Temple's bound with a proved gap for a 12-site piece of the triangular lattice in the Hubbard model

The sites, with one orbital each, lie on a triangular grid:

 1   2   3
       4   5
     6   7   8   9
  10  11      12

The 19 nearest-neighbour bonds are 1–2–3–4–5, 6–7–8–9, 10–11, 2–4, 3–5, 4–6, 4–7, 5–7, 5–8, 6–10, 6–11, 7–11, 8–12 and 9–12. The Hamiltonian is H = −t Σ hᵢⱼ + U Σ nᵢ↑nᵢ↓, where hᵢⱼ = Σσ (c†ᵢσ cⱼσ + h.c.) hops along a bond. Here t = 1 and U = 3, so energies are in units of t.

With four electrons and total spin 0, this finite lattice model has 1,716 multiplets, with energies E₀ ≤ E₁ ≤ …. We bound E₀ from both sides, using only products of the Hamiltonian with vectors.

Bounds are rounded outwards: lower ones (including Temple's ρ) down, and upper ones (the mean energies) up. Differences and percentages come from the printed numbers.

Temple's inequality says that a state with mean energy m and variance σ² gives E₀ ≥ m − σ²/(ρ − m), provided that m < ρ ≤ E₁. It follows from ⟨(H − E₀)(H − ρ)⟩ ≥ 0. A Ritz value for E₁ is an upper bound, so it can't serve as ρ. But the repulsion is positive, so no level Eⱼ falls as U grows, and at U = 0 all are known. The one-electron levels are −3.7635, −2.1313, −2.0714, −0.9187, −0.1076, 0.2774, 0.8082, 1, 1.2381, 1.5705, 1.9496 and 2.1487. Listing their occupations from the lowest up, the free singlets begin:

level | occupations | energy
E₀ | 22 | −11.7896
E₁ | 211 | −11.7297
E₂ | 202 | −11.6698
E₃ | 2101 | −10.5770
E₄ | 2011 | −10.5171
E₅ | 121 | −10.0975

The free E₁ gives ρ = −11.730, but at U = 3 the best trial state has m = −11.0325899, which is above it. So start from E₃ ≥ −10.577 and raise U in steps, with the start and the steps planned from the numerical low spectrum up to the final U. Eⱼ ≥ x means that at most j levels lie below x, so finding i of them in a window under x leaves at most j − i below the window, there and at all larger U. Residuals verify each value to 10⁻⁴ (<0.01 s in all, without the planning).

U | known | eigenvalues found below that | conclusion
3 | E₃ ≥ −10.577 | −10.6746, −10.8393 | E₁ ≥ −10.840

So ρ = −10.840 is valid at U = 3, whereas such a chain from E₂ is estimated to end near −11.69. The trial states are Lanczos vectors grown from the free ground singlet, which has Σ⟨nᵢ↑nᵢ↓⟩ = 0.00001 + 0.0021 + 0.0083 + 0.0403 + 0.0402 + 0.0763 + 0.0459 + 0.0742 + 2×0.0263 + 0.0248 + 0.0453 ≈ 0.4100, and so m ≈ −11.7896 + 3×0.4100. The tridiagonal matrix begins with −10.56, −1.52, −0.80, 1.12, −0.67 on its diagonal and 1.66, 3.08, 6.65, 6.42 beside it. Lehmann's bound is Temple's for the vector of the same Krylov space that makes it highest. Widths are shares of the 0.474 that m gains in all.

Lanczos steps | m ≥ E₀ | σ² | ρ − m | Temple | width | Lehmann | width
0 | −10.559 | 2.75 | −0.281 | no bound | – | no bound | –
1 | −10.8538 | 0.290 | 0.0138 | −31.9 | 4440% | −31.3 | 4314%
2 | −10.885 | 0.153 | 0.045 | −14.3 | 720% | −13.22 | 493%
3 | −10.9068 | 0.120 | 0.0668 | −12.71 | 380% | −11.81 | 191%
4 | −10.932 | 0.106 | 0.092 | −12.09 | 244% | −11.38 | 95%
6 | −10.978 | 0.125 | 0.138 | −11.89 | 192% | −11.18 | 43%
8 | −11.013 | 0.0652 | 0.173 | −11.39 | 80% | −11.100 | 18%
10 | −11.0277 | 0.0174 | 0.1877 | −11.121 | 20% | −11.059 | 6.6%
12 | −11.0307 | 0.00263 | 0.1907 | −11.045 | 3.0% | −11.0378 | 1.5%
15 | −11.03149 | 0.00101 | 0.19149 | −11.0368 | 1.1% | −11.0329 | 0.30%
20 | −11.032536 | 0.000270 | 0.192536 | −11.0340 | 0.31% | −11.032595 | 0.012%
25 | −11.0325899 | 0.00000066 | 0.1925899 | −11.032594 | 0.00086% | −11.032592 | 0.00044%

Taking E₀ ≈ −11.0325899, after 10 steps the upper bound is off by 0.0049 and Temple's by 0.088. The inequality allows the admixed states to sit at ρ, 0.193 above E₀, while their typical excitation energy σ²/(m − E₀) is 0.0174/0.0049 ≈ 3.6. Temple's last bound is −11.032594, and Lehmann's best gives −11.032592 ≤ E₀ ≤ −11.0325899. This singlet is nondegenerate, with the next at least 0.1925899 higher.